Bounds on the spin states of a dimer of σ-bonded four-orbital ions with 14 electrons

The cluster has eight orbitals and 14 electrons, with model parameters in eV:
- ion A: orbitals σ, a, b and c at ε = 0, with σ raised by 0.3; U = 4, J = 0.8
- ion B: orbitals σ, a, b and c at ε = −1, with σ raised by 0.3; U = 4, J = 0.8
Each atom has Σ εᵢnᵢ + U Σ nᵢ↑nᵢ↓, plus Kanamori's (U − 5J/2)nᵢnⱼ − 2J Sᵢ·Sⱼ + J(c†ᵢ↑c†ᵢ↓cⱼ↓cⱼ↑ + h.c.) for each pair of its orbitals. The hopping −t Σσ (c†ᵢσ cⱼσ + h.c.) has t = 0.2 for A(σ)–B(σ).

E(S) is this finite model's lowest energy with total spin S, measured from 89.6 eV, the rounded minimum without hopping. Which spin is lowest, and how much of the Hilbert space does a proof need?

Bounds are rounded outwards (lower ones down, upper ones up, after a tiny safety margin that can shift even round values). Unless stated otherwise, differences and percentages come from the printed numbers, and those marked ≤ are rounded up.

Write n(s) for an atom with n electrons and spin s. The atomic multiplets used below are
- A: 6(0) at 35.331, 35.8 and 38.869; 7(1/2) at 48.3; 8(0) at 64.6
- B: 6(0) at 29.331, 29.8 and 32.869; 7(1/2) at 41.3; 8(0) at 56.6

Sort the states of spin S into classes by the multiplet on each atom. If a state's parts have lengths xₖ, then ⟨H⟩ ≥ Σ fₖxₖ² − 2Σ τₖₗxₖxₗ, where fₖ is class k's atomic energy and τₖₗ, for l < k, is the norm of the hopping between two classes. So this comparison matrix's lowest eigenvalue bounds E(S) from below. H also conserves the parity of the electron count in each of {A(σ), B(σ)}, A(a), A(b), A(c), B(a), B(b) and B(c), so each parity sector can have its own matrix, and E(S) is at least the least of their bounds. Numerically a lowest state lies in (even, even, even, even, even, even, even) for S = 0 and 1. There the matrix has seven classes for S = 0 and one class for S = 1.

class | A B | f | τ to earlier rows, S = 0 | τ to earlier rows, S = 1 | x² at the bound, S = 0 | true weight
1 | 7(1/2) 7(1/2) | 0 | – | – | 0.985 | 0.985
2 | 6(0) 8(0) | 2.331 | 0.255 to 1 | no such state | 0.011 | 0.011
3 | 6(0) 8(0) | 2.8 | – | no such state | <10⁻⁵ | <10⁻⁵
4 | 8(0) 6(0) | 4.331 | 0.255 to 1 | no such state | 0.003 | 0.003
5 | 8(0) 6(0) | 4.8 | – | no such state | <10⁻⁵ | <10⁻⁵
6 | 6(0) 8(0) | 5.869 | 0.123 to 1 | no such state | 0.0004 | 0.0004
7 | 8(0) 6(0) | 7.869 | 0.123 to 1 | no such state | 0.0002 | 0.0002

With their entries unrounded, the matrices' lowest eigenvalues are at least −0.0466 and −0.0001. Next, keep all states below a cut in f. Alone they give an upper bound. Keeping their coupling to the rest, whose own block is replaced by floors from its comparison matrix, gives a lower bound. For S = 0 the cuts keep 16, 25 and 35 of 36 states. The last row is a verified diagonalization, and the others took 0.07 s in all.

method | E(0) | E(1)
classes by charge alone | ≥ −0.052 | ≥ −0.056
classes by multiplet | ≥ −0.047 | ≥ −0.001
classes by multiplet and parity | ≥ −0.047 | ≥ −0.001
cut at 1 eV | [−0.047, 0.001] | [−0.001, 0.001]
cut at 3 eV | [−0.047, −0.027] | [−0.001, 0.001]
cut at 6 eV | [−0.047, −0.044] | [−0.001, 0.001]
all states | [−0.0466, −0.0465] | [−0.0001, 0.0001]

For S = 0 the multiplet bound in the sector shown is tight to 10⁻⁶ eV before rounding. The ground state is a singlet, and the triplet is 46.4 to 46.7 meV higher. Given its upper bound, the rows down to classes by multiplet already exclude the other spin shown.

With every hopping scaled, the bound by multiplet and parity and a numerical eigenvector give these brackets.

factor | E(0) | E(1) | width/|E(0)|
0.25 | [−0.00296, −0.00295] | [−0.00001, 0.00001] | –
0.5 | [−0.01179, −0.01178] | [−0.00001, 0.00001] | ≤0.09%
1.5 | [−0.10287, −0.10286] | [−0.00001, 0.00001] | ≤0.01%
2 | [−0.17848, −0.17847] | [−0.00001, 0.00001] | ≤0.01%